The monomer–dimer gas on a two-dimensional net with coordination 3 and 4

The infinite net has sites A to E in each cell (r₁,r₂). The bonds are A–B, A–C, A–C(0,−1), B–D, B–D(0,−1), C–E, C–E(0,−1), D–E(−1,0) and their translates, where a bare letter means cell 0. Dimers cover bonds, no two sharing a site, with activity z = 1/2. Bound the pressure p = lim (ln Z)/N per site.

Bounds are rounded outwards (lower ones down, upper ones up). Gaps and percentages come from the printed numbers.

By Heilmann–Lieb the matching polynomial's roots are real, with squares x ≤ 4(4 − 1) = 12. So p is the mean of g(x) = ½ ln(1 + (1/2)x), whose derivatives alternate in sign. By Godsil, ⟨xᵏ⟩ counts closed walks of length 2k on the tree of self-avoiding paths.

From A or E, the paths of 1, 2, … steps number 3, 8, 16, 36, 72, and the closed walks of 2, 4, … steps 3, 3² + 2 + 2×3 = 17, 3³ + 2×3×8 + 2² + 2×3² + 16 = 113, then 807 and 6003.
From B or D, the paths of 1, 2, … steps number 3, 6, 14, 32, 72, and the closed walks of 2, 4, … steps 3, 3² + 3×2 = 15, 3³ + 2×3×6 + 3×2² + 14 = 89, then 581 and 4039.
From C, the paths of 1, 2, … steps number 4, 8, 20, 36, 80, and the closed walks of 2, 4, … steps 4, 4² + 4×2 = 24, 4³ + 2×4×8 + 4×2² + 20 = 164, then 1192 and 8972.
With one ring of 4 bonds per cell, the mean first departs from that on the tree of all non-reversing paths at k = 4: 3976/5 − 8×1/5 = 3968/5.

For k = 0, 1, …, the moments mₖ = ⟨xᵏ⟩ begin 1, 16/5, 88/5, 568/5, 3968/5, 29056/5, 219424/5, 1693008/5. The means of (12 − x)xᵏ begin 44/5, 104/5, 488/5, 2848/5, 3712, 129248/5.

A Gauss, Radau or Lobatto rule replaces the spectrum by a few weighted nodes with the same moments up to order K, fixing none, one or both ends of x's range as nodes. The others are the roots of a polynomial that is orthogonal under the weight which vanishes at those ends. The rule integrates a Hermite interpolant of g, whose remainder has one sign, so rules with a node at 0 give lower bounds and the others upper bounds.
K = 1: Lobatto gives (11/15) g(0) + (4/15) g(12), so p ≥ 0.259.
   Gauss gives g(16/5), so p ≤ 0.478.
K = 2: Radau gives (23/55) g(0) + (32/55) g(11/2), so p ≥ 0.384.
   Radau gives (242/265) g(26/11) + (23/265) g(12) ≈ 0.3562 + 0.0844, so p ≤ 0.441.
K = 3: Lobatto gives (111/305) g(0) + 0.6066 g(61/13) + (14/475) g(12) ≈ 0 + 0.366 + 0.029, so p ≥ 0.395.
   Gauss, from the roots of 23x² − 179x + 168, gives 0.6235 g(1.092) + 0.3765 g(6.691) ≈ 0.136 + 0.277, so p ≤ 0.413.
K = 4: Radau, from the roots of 21x² − 211x + 415, gives (547/2075) g(0) + 0.474904 g(2.6836) + 0.261482 g(7.364) ≈ 0 + 0.20205 + 0.20183, so p ≥ 0.4038.
   Radau, from the roots of 333x² − 2330x + 1814, gives 0.56862 g(0.8923) + 0.42135 g(6.105) + 0.010034 g(12) ≈ 0.1049 + 0.2948 + 0.0098, so p ≤ 0.4095.
K = 5: Lobatto, from the roots of 907x² − 8444x + 14784, gives 0.2423 g(0) + 0.452960 g(2.33796) + 0.30146 g(6.9719) + 0.003271 g(12) ≈ 0 + 0.17535 + 0.22624 + 0.00318, so p ≥ 0.4047.
   Gauss, from the roots of 547x³ − 6680x² + 20024x − 8648, gives 0.43326 g(0.51741) + 0.37203 g(3.9407) + 0.19471 g(7.7540) ≈ 0.04984 + 0.20251 + 0.15426, so p ≤ 0.4067.
K = 6: Radau, from the roots of 1081x³ − 15476x² + 62428x − 62044, gives 0.1910 g(0) + 0.358915 g(1.48189) + 0.2953745 g(4.851975) + 0.1547104 g(7.982508) ≈ 0 + 0.0994963 + 0.1818606 + 0.1243630, so p ≥ 0.40571.
   Radau, from the roots of 26867x³ − 310066x² + 857324x − 326516, gives 0.4063 g(0.4518) + 0.3682 g(3.585) + 0.224450 g(7.50443) + 0.001010 g(12) ≈ 0.04138 + 0.18906 + 0.17492 + 0.00098, so p ≤ 0.40634.

Gaps are relative to the last row's midpoint, p ≈ 0.406, and some odd K are skipped.
K | p ≥ | p ≤ | gap/p
6 | 0.40571 | 0.40634 | 0.16%
7 | 0.40581 | 0.40604 | 0.057%
8 | 0.405923 | 0.405999 | 0.019%
10 | 0.4059494 | 0.4059591 | 0.0024%
12 | 0.4059526 | 0.4059540 | 0.00034%
14 | 0.40595306 | 0.40595324 | 4.4×10⁻⁵%
These rules and 16 exact moments took 0.2 s. The Mayer series begins 4/5 − 11/10 + 71/30 − 31/5 ≈ −4.133, with growing terms. At K = 8, knowing only x ≤ 24 gives p ≤ 0.406014, and having no ceiling p ≤ 0.406031, which multiply the gap by 1.2 and 1.4.

The covered share of the sites is ρ = ⟨zx/(1 + zx)⟩. Its derivatives in x alternate too, and the rules without the top node are Padé approximants. These are the first few.
ρ ≤ 16z/(5 + 16z) ≤ 0.6154
ρ ≥ 32z/(10 + 55z) ≥ 0.4266
ρ ≤ (368z + 840z²)/(115 + 895z + 840z²) ≤ 0.5101
ρ ≥ (336z + 1528z²)/(105 + 1055z + 2075z²) ≥ 0.4777
ρ ≤ (8752z + 58744z² + 43240z³)/(2735 + 33400z + 100120z² + 43240z³) ≤ 0.4907
K = 14 gives 0.4870827 ≤ ρ ≤ 0.4870851. The Bethe approximation, which ignores rings, gives p ≈ 0.40579, and that lies 0.040% of p below the lower bound.